Charge transfer with three strictly correlated electrons on 5 sites of a simple cubic lattice

A finite lattice model has three electrons, at most one per site. The sites are A (1,0,0), B (0,0,1), C (1,0,1), D (0,0,2), E (0,0,3). The softened Coulomb pair energy 500/√(r² + 4) is rounded to w = 224, 204, 177, 167, 134 at squared distances r² = 1, 2, 4, 5, 10. For 0 ≤ x ≤ 0.8 the mean occupations are ρ = A 0.2 + x, B 0.6, C 0.4, D 1 − x, E 0.8. A plan is a mixture of configurations (lists of occupied sites) with these means, and V(x) is the least mean repulsion of any plan.

The pair energies are
    B   C   D   E
A 204 224 167 134
B     224 224 177
C         204 167
D             224

Lower bounds. For a potential u on the sites, let c be the least of repulsion minus summed u over the 10 configurations. Averaging over a plan gives V(x) ≥ c + Σ u_i ρ_i(x), a line of slope u_A − u_D. Each u below is optimal at the stated x, and a configuration that attains c is in brackets.
1. At x = 0, u = (0, 100, 70, 127, 43) has c = 525 − 170 = 355 (ADE) and Σuρ = 249.4 − 127x, so V ≥ 604.4 − 127x.
2. At x = 0.8, u = (17, 60, 70, 70, 0) has c = 515 − 77 = 438 (ABE) and Σuρ = 137.4 − 53x, so V ≥ 575.4 − 53x.
3. Lines 1 and 2 cross at x ≈ 0.39, where u = (0, 100, 57, 114, 30) has c = 595 − 214 = 381 (ABD) and Σuρ = 220.8 − 114x, so V ≥ 601.8 − 114x.
4. Lines 2 and 3 cross at x ≈ 0.43, where u = (17, 70, 70, 80, 0) has c = 595 − 167 = 428 (ABD) and Σuρ = 153.4 − 63x, so V ≥ 581.4 − 63x.

Upper bounds. At both ends, and wherever the highest line changes, a plan attains it:
x = 0: 0.4 BDE + 0.2 ADE + 0.2 BCD + 0.2 CDE costs 0.4·625 + 0.2·525 + 0.2·652 + 0.2·595 = 604.4.
Lines 1 and 3, x = 2.6/13 = 0.2: 0.4 ADE + 0.2 BCD + 0.2 BCE + 0.2 BDE costs 0.4·525 + 0.2·652 + 0.2·568 + 0.2·625 = 579.
Lines 3 and 4, x = 20.4/51 = 0.4: 0.4 ADE + 0.4 BCE + 0.2 ABD costs 0.4·525 + 0.4·568 + 0.2·595 = 556.2.
Lines 4 and 2, x = 6/10 = 0.6: 0.4 ABE + 0.2 ACD + 0.2 ADE + 0.2 BCE costs 0.4·515 + 0.2·595 + 0.2·525 + 0.2·568 = 543.6.
x = 0.8: 0.6 ABE + 0.2 ACD + 0.2 ACE costs 0.6·515 + 0.2·595 + 0.2·525 = 533.
Mixing neighbouring plans attains it in between, so V is exact throughout. Its greatest sag below its end-to-end chord is 12.5, and relative to that the largest gap was 20% with 2 lines and 13% with 3.

At a kink two potentials are optimal, so their difference stops a combination of counts n from fluctuating:
x | slope | in every optimal plan
0.2 | −127 → −114 | n(AB) = 1
0.4 | −114 → −63 | 47n(A) + 43n(C) − 4n(D) = 43, and also n(AC) = 1
0.6 | −63 → −53 | n(BD) = 1
For any bias b between −114 and −63, V(x) − bx is least at x = 0.4.